A strict-correlation bound on the ground state of three dipoles hopping on 10 sites of a honeycomb lattice

A finite lattice model has three spin-polarized fermionic dipoles, at most one per site. Along two unit vectors at 60°, the sites are A (2,0), B (3,0), C (1,1), D (3,1), E (1,2), F (2,2), G (0,3), H (2,3), J (3,3), K (1,4):

   A B
  C   D
   E F
  G   H J
     K

The dipolar pair energy 400/r³ is rounded to w = 400, 77, 50, 22, 15, 10, 9 at squared distances r² = 1, 3, 4, 7, 9, 12, 13. A neutralizing background, −(3/10)Σ_j w_ij, gives the rounded site energies v = A −318, B −320, C −338, D −353, E −466, F −491, G −227, H −439, J −203, K −221. With n_i counting the particles on site i, the Hamiltonian is Ĥ = T + Σ v_i n_i + W, where W is the total repulsion and T hops with amplitude −t = −50 along the bonds AB, AC, BD, CE, DF, EF, EG, FH, HJ, HK. E₀ is its lowest eigenvalue.

Bounds are rounded outwards (lower ones down, upper ones up). Gaps come from the printed numbers.

The pair energies are
    B   C   D   E   F   G   H   J   K
A 400 400  77  77  50  22  15   9   9
B      77 400  50  77  15  22  15  10
C          50 400  77  77  22  10  15
D              77 400  22  77  50  22
E                 400 400  77  22  50
F                      77 400  77  77
G                          50  15  77
H                             400 400
J                                  77

Upper bounds. Without hopping, the best configuration (list of occupied sites) is BEH, with repulsion 50 + 22 + 77 = 149 and site energy −1225, so E₀ ≤ −1076. A trial vector from diagonalizing 120 states gives E₀ ≤ −1202.13, with ⟨n⟩ = A 0.22, B 0.61, C 0.11, D 0.17, E 0.82, F 0.05, G 0.06, H 0.86, J 0.05, K 0.06 (rounding makes them total 3.01). Gaps are relative to the 126.13 that hopping gains.

Lower bounds. For any potential u, Ĥ = (T + Σ (v_i + u_i) n_i) + (W − Σ u_i n_i). The first part describes free fermions, and is at least the sum of its lowest filled levels, which are rounded down here. The second is classical, and is at least its minimum over the 120 configurations.
1. Take u = 0. The filled levels sum to −560.49 − 479.07 − 429.24 = −1468.80. The classical minimum is 45, at BGJ. So E₀ ≥ −1423.80 (gap 176%).
2. Take u = −v, which leaves bare hopping. The filled levels sum to −113.36 − 80.18 − 62.50 = −256.04. The classical minimum is 149 − 1225 = −1076, at BEH. So E₀ ≥ −1332.04 (gap 103%).
3. Take the mean field of the trial occupations, Σ_{j≠i} w_ij ⟨n_j⟩, rounded and shifted: u = (220, 68, 338, 259, 57, 658, 244, 0, 230, 249). The filled levels sum to −454.02 − 424.35 − 280.16 = −1158.53. The classical minimum is 169 − 1245 = −1076, at CFK. So E₀ ≥ −2234.53 (gap 819%).
4. Maximize over u, which is Kohn–Sham theory with the strictly correlated functional, and round: u = (69, 49, 97, 129, 177, 234, 13, 90, 0, 0). The filled levels sum to −401.38 − 356.81 − 324.30 = −1082.49. The classical minimum is 169 − 336 = −167, at AEH (tied with AFG, AFJ, AFK, BEH, CDH and CFJ). So E₀ ≥ −1249.49 (gap 38%).

Before u is rounded, mixtures of the free ground states and of the classical minima share one density, A 0.29, B 0.54, C 0.17, D 0.14, E 0.64, F 0.22, G 0.09, H 0.78, J 0.06, K 0.07 (uncertified). The determinant of the filled levels is itself a trial state, with energy at most −1149.5. The gap of 47.36 has two sources: the trial vector lies 23.19 above step 4's sum of levels and 24.17 above its classical minimum. Eight of the vector's likeliest configurations are
configuration | repulsion W | Σu | W − Σu above its minimum | probability
BEH | 50 + 22 + 77 = 149 | 316 | 0 | 0.433
AEH | 77 + 15 + 77 = 169 | 336 | 0 | 0.167
DEH | 77 + 77 + 77 = 231 | 396 | 2 | 0.112
BCH | 77 + 22 + 22 = 121 | 236 | 52 | 0.058
BEJ | 50 + 15 + 22 = 87 | 226 | 28 | 0.027
BEK | 50 + 10 + 50 = 110 | 226 | 51 | 0.026
CDH | 50 + 22 + 77 = 149 | 316 | 0 | 0.026
BGH | 15 + 22 + 50 = 87 | 152 | 102 | 0.026

Changing the hopping, with u optimized anew and each gap relative to that hopping's gain:
t | E₀ ≥, with u = 0 | E₀ ≥, best u | E₀ ≤ | gap
8 | −1352.8 | −1084.86 | −1081.80 | 53%
20 | −1362.4 | −1121.06 | −1105.25 | 54%
50 | −1423.8 | −1249.49 | −1202.13 | 38%
80 | −1535.9 | −1391.76 | −1326.07 | 26%
200 | −2111.0 | −1990.45 | −1896.02 | 12%
300 | −2612.1 | −2498.53 | −2394.82 | 7.9%